Bounds on He₅⁸⁺ (centred square, R = 1.25 bohr) carried over from other molecules

Two electrons move in the continuum around fixed nuclei: He(2), He(3), He(4) and He(5) go round a square, at a distance R from He(1) at its centre, where R = 1.25. In atomic units Ĥ = h₁ + h₂ + 1/r₁₂, with h = −∇²/2 − 2/r_He(1) − 2/r_He(2) − 2/r_He(3) − 2/r_He(4) − 2/r_He(5). Energies omit the nuclear repulsion, 4·4/1.25 + 4·4/1.7678 + 2·4/2.5 ≈ 25.051. The point group is D4h, with He(1) at (0, 0, 0) and He(2) at (1.25, 0, 0) and the others placed by symmetry. How well do certified results for other charges and sizes bound the energy E of its lowest singlet and triplet, with no new integral?

Bounds are rounded outwards (lower ones down, upper ones up), with L/κ and its weighted sum rounded down and the cost of missing charge up. Percentages come from the printed numbers.

Let another molecule have the certified lower bound L, and fit on some of these centres when enlarged κ times. Scaling gives κT − ΣZ/r + 1/r₁₂ ≥ L/κ with its charges Z, where T is the kinetic energy. Averaging over equivalent placings shares those charges out. From a library of solved molecules of comparable charge and size, a linear program picks some, with weights w that use no more repulsion than Ĥ has (Σw ≤ 1), and leave a share t = 1 − Σwκ ≥ 0 of T. If charges totalling z are missing once w is rounded down, they and tT are bounded like a hydrogenic atom, which costs z²/t for singlets and 5z²/(8t) for triplets. Then E is at least Σ wL/κ less that cost. Each row names a molecule, its charges and the centres that it is put on, and κ is the first two centres' distance here over that in the molecule (rounded up if irrational).

singlets of diatomics | L | κ | Z at He(1) | Z at He(2) | L/κ | w
Li₂⁴⁺ (3, 3) on He(2), He(3) | −10.670 | 1.767767/3 ≈ 0.58926 | 0 | 1.5 | −18.108 | 0.481
B₂⁸⁺ (5, 5) on He(2), He(3) | −29.508 | 1.767767/2 ≈ 0.88389 | 0 | 2.5 | −33.385 | 0.036
N₂¹²⁺ (7, 7) on He(2), He(4) | −57.682 | 2.5/1.5 = 5/3 | 0 | 3.5 | −34.610 | 0.196
N₂¹²⁺ (7, 7) on He(1), He(2) | −62.137 | 1.25/1 = 1.25 | 7 | 1.75 | −49.710 | 0.285
weighted sum |  | 29945123/30000000 | 1.995 | 1.99625 | −30.8628 | 0.998

With z = 0.005 + 4·0.00375 and t = 54877/30000000, E ≥ −30.8628 − 0.2187 = −31.0815.

singlets of up to four centres | L | κ | Z at He(1) | Z at He(2) | L/κ | w
Li₃⁷⁺ (3, 3, 3) on He(2), He(1), He(4) | −15.872 | 1.25/1.5 = 5/6 | 3 | 1.5 | −19.047 | 0.091
B₃¹³⁺ (5, 5, 5) on He(2), He(1), He(4) | −42.865 | 1.25/1 = 1.25 | 5 | 2.5 | −34.292 | 0.272
He₄⁶⁺ (2, 2, 2, 2) on He(2), He(3), He(4), He(5) | −9.692 | 1.767767/2 ≈ 0.88389 | 0 | 2 | −10.966 | 0.454
He₄⁶⁺ (2, 2, 2, 2) on He(1), He(2), He(4), He(3) | −12.906 | 1.25/1.25 = 1 | 2 | 1.5 | −12.906 | 0.18
weighted sum |  | 149567909/150000000 | 1.993 | 1.9945 | −18.3624 | 0.997

With z = 0.007 + 4·0.0055 and t = 432091/150000000, E ≥ −18.3624 − 0.2920 = −18.6544.

singlets of up to five centres | L | κ | Z at He(1) | Z at He(2) | L/κ | w
B₃¹³⁺ (5, 5, 5) on He(2), He(1), He(4) | −57.240 | 1.25/0.6 = 25/12 | 5 | 2.5 | −27.476 | 0.2
He₄H⁷⁺ (1, 2, 2, 2, 2) on He(1), He(2), He(3), He(4), He(5) | −12.788 | 1.25/1.25 = 1 | 1 | 2 | −12.788 | 7/30
He₄H⁷⁺ (1, 2, 2, 2, 2) on He(1), He(2), He(3), He(4), He(5) | −7.796 | 1.25/2.5 = 0.5 | 1 | 2 | −15.592 | 11/30
He₃H₂⁶⁺ (2, 2, 1, 2, 1) on He(1), He(2), He(3), He(4), He(5) | −11.080 | 1.25/1.5 = 5/6 | 2 | 1.5 | −13.296 | 0.2
weighted sum |  | 1 | 2 | 2 | −16.8554 | 1

No charge is missing, so E ≥ −16.8554. From above, the library's best singlet trial function for this shape, that of He₃H₂⁶⁺ (2, 2, 1, 2, 1) on He(1), He(2), He(3), He(4), He(5), with κ = 5/6, has T ≤ 3.433, 1/r₁₂ ≤ 0.915 and Σ1/r ≥ 3.246 at He(1), 1.600 at He(2)/He(4) and 1.265 at He(3)/He(5), so E ≤ 3.433/(5/6)² + (0.915 − 2·3.246 − 4·1.600 − 4·1.265)/(5/6) ≤ −15.500.

triplets of diatomics | L | κ | Z at He(1) | Z at He(2) | L/κ | w
Li₂⁴⁺ (3, 3) on He(2), He(3) | −10.670 | 1.767767/3 ≈ 0.58926 | 0 | 1.5 | −18.108 | 0.292
B₂⁸⁺ (5, 5) on He(2), He(3) | −29.508 | 1.767767/2 ≈ 0.88389 | 0 | 2.5 | −33.385 | 0.165
CB⁹⁺ (6, 5) on He(1), He(2) | −38.546 | 1.25/1.25 = 1 | 6 | 1.25 | −38.546 | 0.333
N₂¹²⁺ (7, 7) on He(2), He(4) | −57.681 | 2.5/1.5 = 5/3 | 0 | 3.5 | −34.609 | 0.208
weighted sum |  | 299271731/300000000 | 1.998 | 1.99475 | −30.8306 | 0.998

With z = 0.002 + 4·0.00525 and t = 728269/300000000, E ≥ −30.8306 − 0.1362 = −30.9668.

triplets of up to four centres | L | κ | Z at He(1) | Z at He(2) | L/κ | w
Be₃¹⁰⁺ (4, 4, 4) on He(2), He(1), He(4) | −26.610 | 1.25/1.25 = 1 | 4 | 2 | −26.610 | 0.135
B₃¹³⁺ (5, 5, 5) on He(2), He(1), He(4) | −41.816 | 1.25/1 = 1.25 | 5 | 2.5 | −33.453 | 0.208
He₄⁶⁺ (2, 2, 2, 2) on He(2), He(3), He(4), He(5) | −9.382 | 1.767767/2 ≈ 0.88389 | 0 | 2 | −10.615 | 0.447
He₄⁶⁺ (2, 2, 2, 2) on He(1), He(2), He(4), He(3) | −11.869 | 1.25/1.25 = 1 | 2 | 1.5 | −11.869 | 0.208
weighted sum |  | 0.99809883 | 1.996 | 1.996 | −17.7643 | 0.998

With z = 0.004 + 4·0.004 and t = 0.00190117, E ≥ −17.7643 − 0.1315 = −17.8958.

triplets of up to five centres | L | κ | Z at He(1) | Z at He(2) | L/κ | w
B₃¹³⁺ (5, 5, 5) on He(2), He(1), He(4) | −53.552 | 1.25/0.6 = 25/12 | 5 | 2.5 | −25.705 | 0.2
He₄H⁷⁺ (1, 2, 2, 2, 2) on He(1), He(2), He(3), He(4), He(5) | −12.066 | 1.25/1.25 = 1 | 1 | 2 | −12.066 | 7/30
He₄H⁷⁺ (1, 2, 2, 2, 2) on He(1), He(2), He(3), He(4), He(5) | −7.764 | 1.25/2.5 = 0.5 | 1 | 2 | −15.528 | 11/30
He₃H₂⁶⁺ (2, 2, 1, 2, 1) on He(1), He(2), He(3), He(4), He(5) | −10.475 | 1.25/1.5 = 5/6 | 2 | 1.5 | −12.570 | 0.2
weighted sum |  | 1 | 2 | 2 | −16.1640 | 1

No charge is missing, so E ≥ −16.1640. From above, the library's best triplet trial function for this shape, that of He₃H₂⁶⁺ (2, 2, 1, 2, 1) on He(1), He(2), He(3), He(4), He(5), with κ = 5/6, has T ≤ 4.136, 1/r₁₂ ≤ 0.566 and Σ1/r ≥ 2.496 at He(1), 1.977 at He(2)/He(4) and 1.134 at He(3)/He(5), so E ≤ 4.136/(5/6)² + (0.566 − 2·2.496 − 4·1.977 − 4·1.134)/(5/6) ≤ −14.288.

Solving this system directly shows the losses. In brackets is each bound's distance from the direct upper bound, relative to the ionization energy (the ion's ground energy, from a separate trial function, less this level's upper bound: −8.459 + 15.760 = 7.301 for ¹A₁g, −8.459 + 14.483 = 6.024 for ³Eu):

spin | direct enclosure | direct, without electron repulsion | carried lower bounds | carried upper bound
singlet | [−15.7609983, −15.7609392] | −16.922 (16%) | −31.0815 (210%), −18.6544 (40%), −16.8554 (15%) | −15.500 (3.6%)
triplet | [−14.483878, −14.483528] | −15.189 (12%) | −30.9668 (274%), −17.8958 (57%), −16.1640 (28%) | −14.288 (3.2%)